Exact dimer ground states of a spin-½ chain with one dimer and a lone spin per cell

Each cell n ∈ ℤ has spins aₙ, bₙ and cₙ of length ½ (ħ = 1), in that order. With Tₙ = aₙ + bₙ,

H = D + λV, D = Σₙ 0.5 Tₙ², V = Σₙ [bₙ·Tₙ₊₁ + cₙ·Tₙ₊₁ + cₙ·Tₙ + aₙ₊₁·Tₙ].

Singlets on these dimers have energy 0. Bracket the range −λ₋ ≤ λ ≤ λ₊ in which no state is lower.

Bounds are rounded outwards (lower ones down, upper ones up). Percentages come from the printed bounds.

If C is a spin, or a sum of spins, outside a dimer of total spin T, and has length at most ℓ, then −r T²/2 ≤ C·T ≤ ℓ T²/2, with r = 1 for ℓ = ½ and ℓ + 1 otherwise, the triplet being the worst case. H ≥ 0 as long as each dimer's term in D pays for its terms in λV.

For λ > 0, the terms of V, grouped by dimer, obey (bₙ₋₁ + cₙ₋₁ + cₙ + aₙ₊₁)·Tₙ ≥ −3 Tₙ²/2, so λ₊ ≥ 1/3.

Any state with ⟨λV⟩ < 0 wins once |λ| > ⟨D⟩/|⟨V⟩|. Trial states that gained little or nothing are left out. As a product state that repeats every cell, couple b₁ with a₂ to a singlet, so that ⟨b₁·a₂⟩ = −3/4; point c₁ up. Per cell this has ⟨D⟩ = 3/4 and ⟨V⟩ = −3/2, so λ₊ ≤ 1/2. The best state of a finite run, with singlets and unpolarized lone spins elsewhere, gives λ₊ ≤ 0.4313 on a₁…c₂ (total spin 0), 0.4092 on c₁…c₃ (½), 0.3940 on a₁…b₃ (0), 0.3858 on a₁…c₃ (½), 0.3800 on c₁…c₄ (1), 0.3756 on a₁…b₄ (½) and 0.3726 on a₁…c₄ (1). Matrix-product states of bond dimension χ give λ₊ ≤ 0.26601/0.72818 ≤ 0.3654 (χ = 8) and 0.21399/0.59154 ≤ 0.3618 (χ = 16). Sharing each term among its copies in a cluster, equally or optimally, gives these lower bounds on λ₊:

best cluster tried of each length | equal shares | optimized | short of 0.3618 by | time
a₁…b₂ | 0.292 | 0.292 | 19% | 0.02 s
b₁…a₃ | 0.333 | 0.333 | 8.0% | 0.03 s
a₁…a₃ | 0.254 | 0.33336 | 7.9% | 0.04 s
b₁…c₃ | 0.305 | 0.334 | 7.7% | 0.05 s
b₁…a₄ | 0.346 | 0.346 | 4.4% | 0.1 s
a₁…a₄ | 0.289 | 0.346 | 4.4% | 0.3 s
a₁…b₄ | 0.281 | 0.347 | 4.1% | 1 s
b₁…a₅ | 0.348 | 0.350 | 3.3% | 4 s

So 0.35 ≤ λ₊ ≤ 0.3618. The lower bound comes from the row b₁…a₅, and the upper from the state with χ = 16, by separate certificates that are not printed.

For λ < 0, the terms of −V, grouped by dimer, obey −(bₙ₋₁ + cₙ₋₁ + cₙ + aₙ₊₁)·Tₙ ≥ −2 Tₙ²/2, so λ₋ ≥ 1/2.

As a product state that repeats every cell, point a₁, b₁, c₁ up. Per cell this has ⟨D⟩ = 1 and ⟨V⟩ = 2, so λ₋ ≤ 1/2. So λ₋ = 1/2 exactly.